Bose–Hubbard model on the two-leg ladder at filling 1

Each site of the infinite two-leg ladder holds any number of bosons, n = b†b. A site has 2 leg bonds and 1 rung bond.
H = −Σ_leg K_ij − Σ_rung K_ij + Σ u_i, with K_ij = b_i†b_j + h.c. and u = 2n(n − 1).
Bound e, the lowest energy per site at mean density ⟨n⟩ = 1.

Bounds and percentage ranges are rounded outwards (lower ends down, upper ends up). Gaps and other percentages come from the printed numbers.

Anderson's bound writes H as a sum of overlapping cluster Hamiltonians h, each at least its lowest level. Single bonds need no chemical potential here. Each h conserves N = Σ n, so small N can be diagonalized (levels at or near the minimum are rounded down, to certified floors). For the tail of large N, h is bounded by a sum of one-site floors, since ±K_ij ≤ n_i + n_j.
A leg bond has h = −K₁₂ + (1/3)(u₁ + u₂). On |1, 1⟩, |2, 0⟩ (symmetrized) it is [0, −2; −2, 4/3]. For N = 0…3 the lowest levels are 0, −1, −1.4416, −1.239. For whole n the floor is (2/3)n² − (5/3)n ≥ 0.6n − 28/15 on each end, so h ≥ 0.6N − 56/15, which is at least −1.3334 from N = 4 on.
A rung bond has the same h as a leg bond.
So e ≥ −1.4416 + 1/2 × (−1.4416) ≥ −2.163.

For the star of bonds around a site, let h be 0.61u − 0.07n at the centre, plus the mean of 0.26u + 0.38n − K over its 2 leg neighbours, plus 0.13u + 0.18n − 0.5K for its rung neighbour. For N = 0…7 the lowest levels are 0, −0.817, −1.192, −1.366, −1.3688, −1.2, −0.862, −0.359. For whole n the floor is 1.22n² − 2.79n ≥ 0.7n − 2.27 on the centre, 0.26n² − 0.57n ≥ 0.7n − 1.5 on each of 2 tips and 0.26n² − 0.58n ≥ 0.7n − 1.52 on one tip, so h ≥ 0.7N − 6.79, which is at least −1.19 from N = 8 on. The stars add up to H with u replaced by u + 0.49n, so e ≥ −0.49 − 1.3688 ≥ −1.859.

Trial states bound e from above. The best Gutzwiller product of one-site states that was found has probabilities P(0), P(1), … ≈ 0.239, 0.545, 0.195, 0.020, 0.001, <0.001, … with |⟨b⟩| = 0.94. From its unrounded amplitudes, on-site energy 1.048 and hopping −2.65 give e ≤ −1.602. Products of clusters of 2 sites, holding all the rung bonds, give −1.624. Matrix-product states of bond dimension 2, 4, 8 and 12 give −1.677, −1.704, −1.709 and −1.710.

In the table, a cluster's bonds first have equal weights within a class, each with its share of its ends. Then each u, n and bond gets its own weight. The chemical potential is optimized for every entry. Sectors up to the listed N are certified one by one, on symmetric states, which hold the lowest level by Perron–Frobenius. A double star is a bond and every bond that touches it. 'With all neighbours' adds every adjacent site, and all bonds among them. A ball of radius 2 has the sites within two steps of one, and their bonds. An asterisk means that the tail's floor is reached, so a higher N could do better. Gaps from the reweighted bounds to −1.710 are relative to T = 2.68, the size of the hopping energy in the matrix-product state.
clusters | sites | N ≤ | states in the largest sector | e ≥ (equal) | e ≥ (reweighted) | gap | seconds
bonds | 2, 2 | 24 | 13 | −2.163 | −2.163 | 17% | 0.1
stars | 4 | 8 | 95 | −1.867 | −1.859 | 5.6% | 0.1
4-rings | 4 | 8 | 45 | −1.889 | −1.889 | 6.7% | 0.03
double stars | 6, 6 | 12 | 3108 | −1.808 | −1.790 | 3.0% | 1
two 4-rings on one bond | 6 | 12 | 1596 | −1.801 | −1.789 | 2.9% | 0.4
bonds with all neighbours | 6, 6 | 12 | 3108 | −1.802 | −1.788 | 2.9% | 1
balls of radius 2 | 8 | 15 | 85602 | −1.770* | −1.761* | 1.9% | 28
4-rings with all neighbours | 8 | 19 | 164450 | −1.770 | −1.755 | 1.7% | 74

Once averaged over the lattice's symmetries, a state has the same ⟨n⟩, ⟨u⟩ and ⟨K⟩ throughout each class, and reweighting exploits that. The optimum of the equally weighted 4-rings with all neighbours has these uncertified averages:
part | averages | its best share of the class's u or K
α: 4 sites of degree 3 | ⟨n⟩ = 1.00, ⟨u⟩ = 0.951 | 0.86
β: 4 sites of degree 2 | ⟨n⟩ = 1.00, ⟨u⟩ = 0.898 | 0.14
2 leg bonds α–α | ⟨K⟩ = 1.78 | 0.50
2 rung bonds α–α | ⟨K⟩ = 1.77 | 0.97
4 leg bonds α–β | ⟨K⟩ = 1.81 | 0.50
2 rung bonds β–β | ⟨K⟩ = 1.81 | 0.03
After reweighting, ⟨u⟩ = 0.942 on sites, ⟨K⟩ = 1.80 on leg bonds and ⟨K⟩ = 1.80 on rung bonds. Leaving the weights of n, of u or of the bonds unoptimized gives −1.755, −1.769 or −1.769. With all weights free, also making equivalent sites agree on every P(n) up to n = 4 adds nothing visible. At the reweighted optimum (−1.755) the 8-site cluster has N = 8, and P(n) ≈ 0.220, 0.575, 0.190, 0.015, <0.001, … on a site of degree 3, against 0.224, 0.568, 0.192, 0.016, <0.001, … in the matrix-product state. Thus −1.755 ≤ e ≤ −1.710, and the Gutzwiller bound is too high by 4.0% to 5.8% of T.

With the hopping scaled by s, using reweighted bonds with all neighbours:
s | e ≥ | Gutzwiller e ≤ | its largest |⟨b⟩|
1/4 | −0.114 | −0.004 | 0.37
1/2 | −0.529 | −0.379 | 0.83
3/4 | −1.127 | −0.958 | 0.91
5/4 | −2.477 | −2.277 | 0.96
3/2 | −3.182 | −2.971 | 0.97
2 | −4.619 | −4.391 | 0.98
As e is concave in s, the true hopping energy at s = 1 is at least (−4.619 + 1.71)/1 = −2.909 and at most (−1.71 + 0.529)/0.5 = −2.362.